Heat-bath dynamics of the Lifson–Roig helix–coil model

Each residue of an infinite chain is coil (c) or helical (h). A configuration's weight has a factor 3/2 for each h between two h's and 1/10 for each h that is next to a c. At rate 1 each site is redrawn given all the others. Bound the generator's gap Δ in equilibrium.

All bounds are rounded outwards (lower ones down, upper ones up), and net rates are rounded down. The percentage width comes from the printed bounds.

Minus the generator is H = Σhᵢ, with projectors hᵢ = 1 − (conditional average over site i). In each context, with a dot for that site, the odds of c:h are
10:1 in cc·cc cc·ch cc·hc ch·cc ch·ch hc·cc hc·ch hc·hc
2:3 in cc·hh ch·hc hc·hh hh·cc hh·ch
2:45 in ch·hh hh·hc
2:675 in hh·hh

Path coupling gives Δ ≥ κ if a one-site difference between two copies always heals faster, by κ, than it spreads. It spreads to a neighbour at the difference of that neighbour's two flip rates. The worst contexts, one for each net rate:
context | healing rate | spreading rates at offsets −2,−1,1,2 | net
ccch·hccc | 1 | 28/55, 28/55, 28/55, 28/55 | −57/55
cchh·hhhc | 1 | 28/55, 448/517, 1344/3385, 84/235 | −1.14
cchh·hchc | 1 | 28/55, 448/517, 28/55, 84/235 | −1.25
ccch·hhcc | 1 | 28/55, 28/55, 448/517, 28/55 | −1.40
cchh·hhcc | 1 | 28/55, 448/517, 448/517, 28/55 | −1.76
So it fails.

H² is H plus anticommutators, and only nearby ones can be negative. They obey {hᵢ,hⱼ} ≥ −c(hᵢ + hⱼ), with c the largest canonical correlation below 1 between the two sites, given the rest. The leading cases at each distance, one for each nonzero value:
context | joint weights | c²
cc··hc | [[20,2], [2,3]] | 56²/(22·5·22·5) = 784/3025
cc··hh | [[20,30], [2,45]] | 840²/(50·47·22·75) = 2352/12925
ch··hc | [[20,2], [2,45]] | 896²/(22·47·22·47) = 200704/267289
ch··hh | [[20,30], [2,675]] | 13440²/(50·677·22·705) = 602112/1750045
hh··hh | [[4,6], [6,2025]] | 8064²/(10·2031·10·2031) = 0.158
cc·h·cc | [[20,2], [2,3]] | 56²/(22·5·22·5) = 784/3025
cc·h·hc | [[20,30], [2,45]] | 840²/(50·47·22·75) = 2352/12925
cc·h·hh | [[20,450], [2,675]] | 12600²/(470·677·22·1125) = 7056/350009
ch·h·hc | [[4,6], [6,135]] | 504²/(10·141·10·141) = 7056/55225
ch·h·hh | [[4,90], [6,2025]] | 7560²/(94·2031·10·2115) = 21168/1495493
hh·h·hh | [[4,90], [90,30375]] | 113400²/(94·30465·94·30465) = 0.00157
So c ≤ 448/517 and 28/55 at distances 1 and 2: H² ≥ (1 − 2Σc)H has coefficient −1.75 and fails.

The transfer matrix on cc, ch, hc, hh is [[10,10,0,0], [0,0,1,1], [10,10,0,0], [0,0,1,15]]/10. From x(50x³ − 125x² + 70x + 7) = 0 its top eigenvalue is 1.515, with left vector (1, 1, 0.5147, 6.796) and right (1, 0.5147, 1, 6.796). Unrounded, these give P(ccc) = 0.01369, P(cch) = 0.00705, P(chc) = 0.00137, P(chh) = 0.00930, P(hcc) = 0.00705, P(hch) = 0.00363, P(hhc) = 0.00930, P(hhh) = 0.94861.

Upper bounds. A test function Σₓe^(ikx)uₓ gives Δ ≤ f/S, its Dirichlet form over its variance, per site. Below, [w] is 1 where the string w occurs and 0 elsewhere. For u = [c] at k = 0, f sums probability × rate × |change|² over one direction of each move that contributes: c(h→c)c 0.0013691 × 10/11 × 1; c(h→c)hc 0.000090386 × 10/11 × 1; c(h→c)hh 0.0092146 × 2/5 × 1; ch(h→c)c 0.000090386 × 10/11 × 1; ch(h→c)hc 0.000089508 × 2/5 × 1; ch(h→c)hh 0.0091251 × 2/47 × 1; hh(h→c)c 0.0092146 × 2/5 × 1; hh(h→c)hc 0.0091251 × 2/47 × 1; hh(h→c)hh 0.93027 × 2/677 × 1. S is the Fourier sum of the covariances at all distances, and both come from unrounded values. The best few distinct bounds from each length of string, with k the best multiple of π/2 or π/3 for each u:
u | mean | covariance at distance 0, 1, … | k | S | f | Δ ≤
[c] | 0.0314 | 0.0304, 0.0198, 0.0141 | 0 | 0.16609 | 0.012341 | 0.0744
[cc] | 0.0207 | 0.0203, 0.0133, 0.00861 | 0 | 0.1060 | 0.01251 | 0.119
[hh] | 0.958 | 0.0403, 0.0310, 0.0218 | 0 | 0.2514 | 0.02178 | 0.0867
[ccc] | 0.0137 | 0.0135, 0.00885, 0.00578 | 0 | 0.0685 | 0.0122 | 0.179
[hhh] | 0.949 | 0.0487, 0.0395, 0.0304 | 0 | 0.335 | 0.0352 | 0.106
[hhhh] | 0.939 | 0.0569, 0.0478, 0.0388, 0.0298 | 0 | 0.433 | 0.0540 | 0.125
Optimizing u on 3, 4, 5, 7, 9 sites (4, 8, 16, 64, 256 parameters, 0.6 s) gives Δ ≤ 0.0719, 0.0689, 0.0669, 0.0646, 0.0634 at k = 0.

Lower bounds. Let εₘ be the least nonzero level of m consecutive terms with the worst fixed boundary. Terms more than 2 apart commute, so their products are ≥ 0, and ‖h‖ ≤ 1. Squaring the block and adding its translates, as Knabe did, then gives Δ ≥ (mεₘ − 2²)/(m − 2), which no length below makes positive. A semidefinite program also finds a γ for which H² − γH splits into positive m-term pieces and positive distant products, so Δ ≥ γ.
m | largest matrix | εₘ ≥ | that boundary | unknowns in the program | γ | seconds
3 | 8 | 0.1079 | ch…hc | 96 | fails (≈ −0.027) | 0.04
4 | 16 | 0.0808 | ch…hc | 448 | fails (≈ −0.017) | 0.1
5 | 32 | 0.0679 | ch…hc | 1920 | fails (≈ −0.0019) | 2
6 | 64 | 0.0606 | ch…hc | 7936 | 0.00762 | 92
7 | 128 | 0.0562 | ch…hc | – | not run | 0.1
8 | 256 | 0.0532 | cc…hc | – | not run | 0.5

So 0.00762 ≤ Δ ≤ 0.0634, a width of 88% of the upper bound.